Bounds from concavity in the Hubbard model on the chain of corner-sharing tetrahedra at n = 1

Spin-½ electrons move on an infinite one-dimensional lattice with sites A, B and C in each cell. Each cell's bonds, with the far end's cell offset in brackets, are of three types:
  α: A–B, A–C, B–A(1), C–A(1)
  β: B–C
  γ: A–A(1)
Coordination numbers are 6 for A, and 3 for B and C.

  H = −Σ_bonds t T_ij + Σ_sites U d_i,

with T_ij = Σ_σ (c†_iσ c_jσ + h.c.), n_i = n_i↑ + n_i↓ and d_i = n_i↑ n_i↓. Here t = 1 and U = 3. There is n = 1 electron per site, and e is the ground-state energy per site. What do energy bounds at other values of U prove about w = ⟨∂H/∂U⟩ per site, in any ground state at U = 3?

Bounds on e and w are rounded outwards (lower ones down, upper ones up). Gaps come from the printed numbers.

Here w = (1/3)⟨d_i on A⟩ + (2/3)⟨d_i on B and C⟩, averaged over equivalent terms. The ground state at U = 3 is a trial state at any other U, so e(U) ≤ e(3) + (U − 3)w. A lower bound at a larger U therefore limits w from below, and one at a smaller U from above.

Lower bounds come from Anderson's argument. In a symmetry-averaged state equivalent terms have equal means, so one cell of H − μ Σ n_i has the same mean as any cluster operator h with the same total coefficient for each type of term. That mean is at least the lowest level of h over all particle numbers. The equivalent sites are B ~ C. The coefficients are optimized on the sites A0 B0 C0 A1, and then on A0 B0 C0 A1 B1 C1 A2 B2, there with T_ij and S_i·S_j allowed on further pairs (S_i the spin at i), in 65 s a point. Sites are named by position, so B1 is site B of cell 1. Upper bounds are from matrix-product states of bond dimension up to 56. The gap between the two is given relative to the energy that the upper bound gains over uncorrelated sites, filled at random so as to minimize just the on-site terms. These have energy 0.

At U = 3, with sites numbered from 1 as listed, the coefficients on four sites, at μ = 2.2, round to
  h = −4(T_12 + T_13 + T_24 + T_34)/4 − T_23 − T_14 + 3(d_1 + d_4)/2 + 6(d_2 + d_3)/2 − 2.2(n_1 + n_4)/2 − 4.4(n_2 + n_3)/2.
With 0, 1, 2, … electrons the lowest levels are about 0.00, −4.72, −8.92, −9.429, −9.428, −9.01, −7.61, −6.00, −4.20. The proved minimum gives e ≥ [−9.4292 + 2.2 × 3]/3 ≥ −0.9431. A separate certificate, not shown, has less rounded coefficients, and its own minimum over all particle numbers gives −0.9428.

At U = 6, the coefficients on four sites, at μ = 2.52, round to
  h = −4(T_12 + T_13 + T_24 + T_34)/4 − T_23 − T_14 + 6(d_1 + d_4)/2 + 12(d_2 + d_3)/2 − 2.52(n_1 + n_4)/2 − 5.04(n_2 + n_3)/2.
The levels are about 0.00, −4.99, −9.11, −9.595, −9.593, −8.13, −5.39, −1.60, 2.88. The proved minimum gives e ≥ [−9.5950 + 2.52 × 3]/3 ≥ −0.6784. A separate certificate with less rounded coefficients gives −0.6779.

The table's other lower bounds, including all those on 8 sites, come from separate certificates that are not shown. Unless stated otherwise, what follows uses the better lower bound in each row.
U | lower bound, 4 sites | lower bound, 8 sites | upper bound | gap
0 | −1.5104 | −1.4221 | – | –
0.75 | −1.3167 | −1.2649 | – | –
1.5 | −1.1754 | −1.1241 | −1.1125 | 1.0%
2.25 | −1.0529 | −0.9973 | – | –
3 | −0.9428 | −0.8827 | −0.8643 | 2.1%
4.5 | −0.7882 | −0.6880 | – | –
6 | −0.6779 | −0.5535 | −0.5139 | 7.7%
9 | −0.5240 | −0.3988 | – | –
12 | −0.4230 | −0.3069 | – | –

The chords from U = 3 are:
  to 0: w ≤ (−0.8643 + 1.4221)/3 ≤ 0.186
  to 0.75: w ≤ (−0.8643 + 1.2649)/2.25 ≤ 0.179
  to 1.5: w ≤ (−0.8643 + 1.1241)/1.5 ≤ 0.174
  to 2.25: w ≤ (−0.8643 + 0.9973)/0.75 ≤ 0.178
  to 4.5: w ≥ (−0.6880 + 0.8643)/1.5 ≥ 0.117
  to 6: w ≥ (−0.5535 + 0.8643)/3 ≥ 0.103
  to 9: w ≥ (−0.3988 + 0.8643)/6 ≥ 0.077
  to 12: w ≥ (−0.3069 + 0.8643)/9 ≥ 0.061
So 0.117 ≤ w ≤ 0.174, from U = 4.5 and 1.5. The trial state has 0.149 (uncertified). With four sites the range is 0.062 to 0.202. The short chord to 2.25 is not the best, and over so small a step the gap 0.0184 amounts to 0.025 in w.

At U = 1.5 the best chords go to 2.25 and 0.75: w ≥ (−0.9973 + 1.1125)/0.75 ≥ 0.153 and w ≤ (−1.1125 + 1.2649)/0.75 ≤ 0.204, against 0.183 in the trial state.
At U = 6 the best chords go to 9 and 4.5: w ≥ (−0.3988 + 0.5139)/3 ≥ 0.038 and w ≤ (−0.5139 + 0.6880)/1.5 ≤ 0.117, against 0.065 in the trial state.
Thus w falls by at least 0.036 from U = 1.5 to 6. Concavity also fills in the table: e(3.75) is at least the average of −0.8827 and −0.6880, so at least −0.7854, and at most −0.8643 + 0.75 × (0.174) ≤ −0.7338.